Three different atoms in a one-dimensional trap

Atoms A, B and C of masses 3, 2 and 4 move on a continuous line, each in a harmonic trap with ħ = ω = 1. Pairs repel by gδ(x − x′), with g(AB) = 0, g(AC) = 3 and g(BC) = 1. E is the lowest level of even parity of the internal motion, without the centre of mass's ½.

Bounds are rounded outwards (lower ones down, upper ones up). Gaps come from the printed numbers.

In mass-scaled coordinates this is a plane oscillator, where a pair of reduced mass μ makes a δ line of strength γ = g√μ: 3√(12/7) = 3.9279 for AC and 1√(4/3) = 1.1547 for BC. Each ordering fills a wedge of angle φ, with cos²φ = (6/5) × (12/7)/3² = 8/35 (61.439°) for BAC, cos²φ = (6/5) × (4/3)/2² = 2/5 (50.768°) for ABC and cos²φ = (12/7) × (4/3)/4² = 1/7 (67.792°) for ACB. Free levels are 1, 3, 3, 3, 5, 5, 5, 5, …, and hard cores on all three pairs give 1 + 180°/67.792° in ACB, so 1 ≤ E ≤ 3.656.

In the free state with (0, 0) quanta along and across AB, √π V = 3.9279 + 1.1547 ≈ 5.083, so first order estimates 1 + 5.083/√π = 3.868, beyond even the hard-core value.

Weinstein weakens each line by letting it act on only n Hermite modes. With G their free resolvent, each negative eigenvalue of 1/γ + G(ε) is a level lifted above ε. Take ε = 2.03 and the mode exp(−x²/2), which leaves 1.53 for the motion across. On one line G = Γ(−0.515)/2Γ(−0.015) = 0.02636. Between lines √π G = Σⱼ C(2j, j) 4⁻ʲ cos²ʲφ/(2j + 1 − ε):
AC and BC: −1/1.03 + (1/14)/0.97 + (3/392)/2.97 + (5/5488)/4.97 + 0.000114/6.97 + …, so the whole series gives G = −0.50464.
On AC and BC, 1/γ + G = [[0.25459 + 0.02636, −0.50464], [−0.50464, 0.86603 + 0.02636]], with eigenvalues −0.0034 and 1.18. Of one free level under 2.03, none can stay, so E ≥ 2.03. At 2.08, [[0.324, −0.477], [−0.477, 0.936]] lifts zero of one, too few.

Rayleigh–Ritz with polynomials in each wedge's polar coordinates gives upper bounds. Gaps are relative to the shift from 1, about 1.12.
n | trial functions | lower | upper | gap | time
1 | 7 | 2.032 | 2.131 | 8.8% | 50 ms
2 | 19 | 2.104 | 2.118 | 1.3% | 60 ms
4 | 61 | 2.1135 | 2.1164 | 0.26% | 70 ms
8 | 127 | 2.11557 | 2.11637 | 0.071% | 90 ms
16 | 271 | 2.11611 | 2.11637 | 0.023% | 0.16 s
32 | 433 | 2.116279 | 2.116361 | 0.0073% | 0.35 s
So 2.116279 ≤ E ≤ 2.116361. Eight modes give 1.431 without AC (whose trial ⟨V⟩ is 0.179) and 1.749 without BC (whose trial ⟨V⟩ is 0.213).

The same methods enclose the other low levels of this symmetry.
level | free | bounds (lower at n = 8) | all cores hard
second | 3 | [3.183914, 3.183964] | 1 + 180°/61.439° ≈ 3.930 in BAC
third | 3 | [3.811556, 3.811567] | 1 + 180°/50.768° ≈ 4.546 in ABC
fourth | 3 | [4.0105, 4.0125] | 3 + 180°/67.792° ≈ 5.655 in ACB
fifth | 5 | [5.148520, 5.148615] | 3 + 180°/61.439° ≈ 5.930 in BAC
sixth | 5 | [5.311699, 5.311736] | 1 + 360°/67.792° ≈ 6.310 in ACB

Scaling all couplings:
g(AC), g(BC) | lower at n = 16 | upper
0.3, 0.1 | 1.2520171 | 1.2520210
1.5, 0.5 | 1.81905 | 1.81917
6, 2 | 2.34266 | 2.34301
30, 10 | 2.55363 | 2.55399